20 spin-polarized electrons in a two-dimensional parabolic dot

N = 20 spin-polarized electrons have H = Σ½(pᵢ² + rᵢ²) + ΣV(rᵢⱼ) on ℝ², in oscillator units, with V = 10/r for each of 190 pair distances r. The ratio of the oscillator length to the effective Bohr radius is thus 10. E is the ground-state energy.

Bounds are rounded outwards (lower ones down, upper ones up), and the constants in the Onsager bound in the safe direction. Gaps come from the printed numbers.

Filling shells gives 1 × 1 + 2 × 2 + 3 × 3 + 4 × 4 + 5 × 5 + 5 × 6 = 85 for V = 0, of which 84 is internal. Keeping fractions x of the internal kinetic energy and y of the trap leaves 84√(xy).

Tangent: convexity in r² gives 1/r ≥ 3/(2 × 5.95) − r²/(2 × 5.95³). Over 190 pairs that uses 20 × 10/5.95³ = 0.94947 of the trap, so E ≥ 1 + 84√0.05053 + 2850/5.95, at least 498.87.

Pairs: give them 0.7 of the kinetic energy and 0.98 of the trap, as 1.4p²/20 + 0.98r²/40 + 10/r each. Its levels are certified to be at least 2.6214 in odd states. So E ≥ 1 + 84√(0.3 × 0.02) + 190 × 2.6214 ≥ 505.57. Giving them everything, as Hall and Post do, yields 505.31.

Onsager: centre a countercharge 20 on the centre of mass, ρ = 0, with surface density ∝ √(7.95² − ρ²). In the plane its potential is at least 15π(1 − ρ²/126.405)/7.95, and its self-energy is 120π/7.95. Spreading each electron on a sphere of radius 7.95/√60 costs at most √60/7.95. As field energy is positive, ΣV + 0.937864 × ½Σρᵢ² ≥ 10 × (71.1303 − 19.4868) up to rounding, so E ≥ 1 + 84√0.062136 + 516.4350, at least 538.37.

From above, average the C(6, 5) determinants of least quanta at internal frequency Ω. By relative quanta q, with 1/r in units of √(πΩ/2):
q | pairs | ⟨1/r⟩ | product
1 | 7775/128 | 1/2 | 30.371
3 | 1945/32 | 3/8 | 22.793
5 | 2685/64 | 5/16 | 13.110
7 | 665/32 | 35/128 | 5.682
9 | 735/128 | 63/256 | 1.413
The sum is 73.369, so the energy is 1 + 42(Ω + 1/Ω) + 919.544√Ω, and Ω = 0.2 gives E ≤ 630.64.

Relative to the shift 630.64 − 85, the gaps are 24% for the tangent, 23% for pairs and 17% for Onsager, so 538.37 ≤ E ≤ 630.64.

For other N:
N | free | tangent point | tangent bound | radius | Onsager | Ω | upper
10 | 30 | 4.75 | 150.60 | 6.35 | 145.56 | 0.23 | 184.08
19 | 79 | 5.9 | 457.08 | 7.8 | 489.95 | 0.2 | 576.74
21 | 91 | 6.05 | 542.12 | 8.05 | 588.83 | 0.19 | 686.40
40 | 240 | 7.5 | 1615.42 | 9.9 | 1883.66 | 0.17 | 2098.76